Three-index conditions on a few orbitals: SnS₂, (8e, 6o)

The model geometry is linear, with these bond lengths in Å: each Sn–S 2.20. H is the Coulomb Hamiltonian of 8 electrons in the 6 natural orbitals of a ¹Ag CASSCF/def2-SVP (core potential on Sn) solution, with 23 inner orbitals (8 ag, 1 b₁g, 2 b₂g, 2 b₃g, 6 b₁u, 2 b₂u, 2 b₃u) kept full. This finite model is defined by its integrals in double precision, and its lower bounds say nothing about the continuum.

Orbitals (D2h labels; main atomic weights):
1 (b₂u), 2 (b₃u): π(Sn–S); S 3p 70%, Sn 5p 29%
3 (b₂g), 4 (b₃g): nonbonding π; S 3p 99%
5 (b₂u), 6 (b₃u): π*(Sn–S); Sn 5p 68%, S 3p 30%

The determinant Φ with occupations |222200⟩ lies at −1008.1765 hartree. E is H's lowest singlet eigenvalue, in millihartree (mEh) from there, and −E will be called the correlation energy. On which orbitals must T1 and T2′ be imposed to mend the DQG lower bound?

Energy bounds are rounded outwards (lower ones down, upper ones up). The gaps and percentages that follow come from the printed numbers.

⟨H⟩ is linear in the one- and two-electron density matrices (the moments), so its minimum under conditions that every state obeys is a lower bound, here certified in interval arithmetic. The minimizing moments are called the optimum. With annihilators a, occupations n = a†a and their total N, ⟨B†B⟩ ≥ 0 for any linear combination B of monomials aa (D), a†a† (Q) or a†a (G). For aaa (T1) or a†aa (T2), the three-electron terms cancel in ⟨B†B + BB†⟩ ≥ 0. T2′ is ⟨B†B + CC†⟩ ≥ 0, where C is of type a†aa and B adds single annihilators to it. The moments are spin-invariant, and obey the sum rules ⟨X(N − 8)⟩ = ⟨XS_z⟩ = 0 for X = 1 or a†a.

Full CI (33 ¹Ag functions) gives a state Ψ with the leading weights |222200⟩ 0.952, |221111⟩ 0.016, |112211⟩ 0.0073, |222020⟩ 0.0056, |220202⟩ 0.0056, |022220⟩ 0.0045 and occupations 1.981, 1.981, 1.968, 1.968, 0.051, 0.051. Ψ proves E ≤ −32.6528 and is numerically exact, so a lower bound's gap to that is its own slack. DQG gives E ≥ −33.614 in 0.06 s, a gap of 0.9612 mEh, or 2.9% of the correlation energy.

Restricted to k orbitals, T1 and T2′ are matrices with one row for each operator, or k(2k² − k + 1) spin-adapted rows. The DQG optimum, with (uncertified) occupations 1.980, 1.980, 1.967, 1.967, 0.054, 0.054, violates them by over 10⁻⁵ on 4 of the 15 pairs, 12 of the 20 triples and 14 of the 15 quadruples of orbitals. An eigenvalue is the least value of a condition's mean square over B with coefficients of norm 1. Each line below adds the conditions on one of the most violated sets to DQG, or on all sets of a size at once, as separate matrices.
orbitals | rows | lowest eigenvalue | E ≥ | DQG gap closed
{1,6} | 14 | −0.00035 | −33.613 | 0.1%
{2,5} | 14 | −0.00035 | −33.613 | 0.1%
{1,5,6} | 48 | −0.0011 | −33.599 | 1.6%
{2,5,6} | 48 | −0.0011 | −33.599 | 1.6%
{1,2,5} | 48 | −0.00096 | −33.589 | 2.6%
{1,2,5,6} | 116 | −0.0028 | −33.364 | 26%
{1,4,5,6} | 116 | −0.0015 | −33.587 | 2.8%
{2,3,5,6} | 116 | −0.0015 | −33.587 | 2.8%
{1,3,5,6} | 116 | −0.0014 | −33.592 | 2.3%
all pairs | 210 | – | −33.611 | 0.3%
all triples | 960 | – | −33.569 | 4.7%
all quadruples | 1740 | – | −33.363 | 26%

Now grow the best of those quadruples, 1, 2 [π(Sn–S)] and 5, 6 [π*(Sn–S)], by adding each time the orbital that exposes the lowest eigenvalue. The DQG optimum violates T2′ on the set. Take B₁ = a†₂↓a₆↑a₁↓ and B₂ = a†₂↓a₅↓a₂↑ (braces are anticommutators).
rounded mean of | Ψ | DQG
{B₁†, B₁} = n₁↓(1−n₂↓)n₆↑ + (1−n₁↓)n₂↓(1−n₆↑) = n₂↓ − n₁↓n₂↓ + n₁↓n₆↑ − n₂↓n₆↑ | 0.0104 | 0.0109
{B₂†, B₂} = n₂↑(1−n₂↓)n₅↓ + (1−n₂↑)n₂↓(1−n₅↓) | 0.0039 | 0.0018
{B₁†, B₂} = [(1−n₂↓) + n₂↓]a†₁↓a†₆↑a₅↓a₂↑ = a†₁↓a†₆↑a₅↓a₂↑ | 0.0052 | 0.0055
In the last column the cross term's size exceeds the Cauchy–Schwarz limit √(0.0109×0.0018) = 0.0044. For B = B₁ − 2B₂, ⟨B†B + BB†⟩ = 0.0109 + 4×0.0018 − 4×0.0055 = −0.0039, against 0.0052 in Ψ. With 116 rows on {1,2,5,6} (0.08 s), E ≥ −33.364: 26% of the DQG gap is closed.

Adding orbital 3 or 4 would expose an eigenvalue of −0.00087 or −0.00087, so 3 [nonbonding π] is next. The previous optimum violates T1 on the enlarged set. Take B₁ = a₃↑a₂↓a₂↑, B₂ = a₆↓a₃↑a₂↑ and B₃ = a₆↓a₆↑a₃↑.
rounded mean of | Ψ | optimum
{B₁†, B₁} = n₂↑n₂↓n₃↑ + (1−n₂↑)(1−n₂↓)(1−n₃↑) = 1 − n₂↑ − n₂↓ − n₃↑ + n₂↑n₂↓ + n₂↑n₃↑ + n₂↓n₃↑ | 0.97074 | 0.97081
{B₂†, B₂} = n₂↑n₃↑n₆↓ + (1−n₂↑)(1−n₃↑)(1−n₆↓) | 0.01275 | 0.01153
{B₃†, B₃} = n₃↑n₆↑n₆↓ + (1−n₃↑)(1−n₆↑)(1−n₆↓) | 0.00555 | 0.00572
{B₁†, B₂} = −[n₂↑n₃↑ − (1−n₂↑)(1−n₃↑)]a†₂↓a₆↓ = (1 − n₂↑ − n₃↑)a†₂↓a₆↓ | 0.00310 | 0.00406
{B₁†, B₃} = [n₃↑ + (1−n₃↑)]a†₂↑a†₂↓a₆↓a₆↑ = a†₂↑a†₂↓a₆↓a₆↑ | −0.06601 | −0.07062
{B₂†, B₃} = −[n₃↑n₆↓ − (1−n₃↑)(1−n₆↓)]a†₂↑a₆↑ = (1 − n₃↑ − n₆↓)a†₂↑a₆↑ | −0.00311 | −0.00310
For B = B₁ + 3B₂ + 13B₃, the last column gives ⟨B†B + BB†⟩ = 0.97081 + 9×0.01153 + 169×0.00572 + 6×0.00406 − 26×0.07062 − 78×0.00310 = −0.01230, against 0.08320 in Ψ.
The previous optimum violates T2′ on the enlarged set. Take B₁ = a†₁↓a₅↑a₂↑, B₂ = a†₃↓a₃↑a₂↑, B₃ = a†₂↓a₆↑a₂↑ and B₄ = a†₃↓a₆↑a₃↑, with {B₁†, B₄} = 0.
rounded mean of | Ψ | optimum
{B₁†, B₁} = (1−n₁↓)n₂↑n₅↑ + n₁↓(1−n₂↑)(1−n₅↑) = n₁↓ − n₁↓n₂↑ − n₁↓n₅↑ + n₂↑n₅↑ | 0.010179 | 0.010998
{B₂†, B₂} = n₂↑n₃↑(1−n₃↓) + (1−n₂↑)(1−n₃↑)n₃↓ | 0.008871 | 0.008184
{B₃†, B₃} = n₂↑(1−n₂↓)n₆↑ + (1−n₂↑)n₂↓(1−n₆↑) | 0.001060 | 0.001247
{B₄†, B₄} = n₃↑(1−n₃↓)n₆↑ + (1−n₃↑)n₃↓(1−n₆↑) | 0.000866 | 0.001195
{B₁†, B₂} = −[n₂↑ + (1−n₂↑)]a†₃↓a†₅↑a₃↑a₁↓ = −a†₃↓a†₅↑a₃↑a₁↓ | −0.000020 | 0.000053
{B₁†, B₃} = −[n₂↑ + (1−n₂↑)]a†₂↓a†₅↑a₆↑a₁↓ = −a†₂↓a†₅↑a₆↑a₁↓ | −0.001549 | −0.001968
{B₂†, B₃} = −[n₂↑ + (1−n₂↑)]a†₂↓a†₃↑a₆↑a₃↓ = −a†₂↓a†₃↑a₆↑a₃↓ | 0.002662 | 0.002433
{B₂†, B₄} = −[n₃↑(1−n₃↓) − (1−n₃↑)n₃↓]a†₂↑a₆↑ = −(n₃↑ − n₃↓)a†₂↑a₆↑ | −0.002662 | −0.002433
{B₃†, B₄} = [n₆↑ + (1−n₆↑)]a†₂↑a†₃↓a₃↑a₂↓ = a†₂↑a†₃↓a₃↑a₂↓ | −0.000801 | −0.000336
For B = B₁ − 2B₂ + 4B₃ − 3B₄, the last column gives ⟨B†B + BB†⟩ = 0.010998 + 4×0.008184 + 16×0.001247 + 9×0.001195 − 4×0.000053 − 8×0.001968 − 16×0.002433 − 12×0.002433 + 24×0.000336 = −0.001575, against 0.002793 in Ψ. With 230 rows on {1,2,3,5,6} (0.1 s), E ≥ −33.293: 33% of the DQG gap is closed.

Orbital 4 [nonbonding π] comes last. The previous optimum violates T1 on the enlarged set. Take B₁ = a₄↑a₁↓a₁↑, B₂ = a₅↓a₄↑a₁↑, B₃ = a₆↑a₅↑a₃↓ and B₄ = a₅↓a₅↑a₄↑, with {B₁†, B₃} = {B₂†, B₃} = 0.
rounded mean of | Ψ | optimum
{B₁†, B₁} = n₁↑n₁↓n₄↑ + (1−n₁↑)(1−n₁↓)(1−n₄↑) = 1 − n₁↑ − n₁↓ − n₄↑ + n₁↑n₁↓ + n₁↑n₄↑ + n₁↓n₄↑ | 0.97074 | 0.97063
{B₂†, B₂} = n₁↑n₄↑n₅↓ + (1−n₁↑)(1−n₄↑)(1−n₅↓) | 0.01275 | 0.01105
{B₃†, B₃} = n₃↓n₅↑n₆↑ + (1−n₃↓)(1−n₅↑)(1−n₆↑) | 0.01037 | 0.00986
{B₄†, B₄} = n₄↑n₅↑n₅↓ + (1−n₄↑)(1−n₅↑)(1−n₅↓) | 0.00555 | 0.00576
{B₁†, B₂} = −[n₁↑n₄↑ − (1−n₁↑)(1−n₄↑)]a†₁↓a₅↓ = (1 − n₁↑ − n₄↑)a†₁↓a₅↓ | −0.00310 | −0.00424
{B₁†, B₄} = [n₄↑ + (1−n₄↑)]a†₁↑a†₁↓a₅↓a₅↑ = a†₁↑a†₁↓a₅↓a₅↑ | −0.06601 | −0.06947
{B₂†, B₄} = −[n₄↑n₅↓ − (1−n₄↑)(1−n₅↓)]a†₁↑a₅↑ = (1 − n₄↑ − n₅↓)a†₁↑a₅↑ | 0.00311 | 0.00309
{B₃†, B₄} = [n₅↑ + (1−n₅↑)]a†₃↓a†₆↑a₅↓a₄↑ = a†₃↓a†₆↑a₅↓a₄↑ | 0.00040 | 0.00213
For B = B₁ − 3B₂ − 3B₃ + 13B₄, the last column gives ⟨B†B + BB†⟩ = 0.97063 + 9×0.01105 + 9×0.00986 + 169×0.00576 + 6×0.00424 − 26×0.06947 − 78×0.00309 − 78×0.00213 = −0.05568, against 0.14533 in Ψ.
The previous optimum violates T2′ on the enlarged set. Take B₁ = a†₃↓a₅↑a₁↑ and B₂ = a†₂↓a₅↑a₄↑.
rounded mean of | Ψ | optimum
{B₁†, B₁} = n₁↑(1−n₃↓)n₅↑ + (1−n₁↑)n₃↓(1−n₅↑) = n₃↓ − n₁↑n₃↓ + n₁↑n₅↑ − n₃↓n₅↑ | 0.00533 | 0.00434
{B₂†, B₂} = (1−n₂↓)n₄↑n₅↑ + n₂↓(1−n₄↑)(1−n₅↑) | 0.00252 | 0.00203
{B₁†, B₂} = [n₅↑ + (1−n₅↑)]a†₁↑a†₂↓a₄↑a₃↓ = a†₁↑a†₂↓a₄↑a₃↓ | 0.00315 | 0.00327
In the last column the cross term's size exceeds the Cauchy–Schwarz limit √(0.00434×0.00203) = 0.00297. For B = 2B₁ − 3B₂, ⟨B†B + BB†⟩ = 4×0.00434 + 9×0.00203 − 12×0.00327 = −0.00361, against 0.00620 in Ψ. With 402 rows on {1,2,3,4,5,6} (0.3 s), E ≥ −32.6880: 96% of the DQG gap is closed, and 0.0352 mEh (0.11% of the correlation energy) is left.

Leaving one orbital out loses part of the full gain, from DQG to T1 and T2′ on all orbitals:
orbital | occupation in Ψ | E ≥ | share of the full gain lost
1 [π(Sn–S)] | 1.981 | −33.486 | 86%
2 [π(Sn–S)] | 1.981 | −33.486 | 86%
3 [nonbonding π] | 1.968 | −33.293 | 65%
4 [nonbonding π] | 1.968 | −33.293 | 65%
5 [π*(Sn–S)] | 0.051 | −33.521 | 90%
6 [π*(Sn–S)] | 0.051 | −33.521 | 90%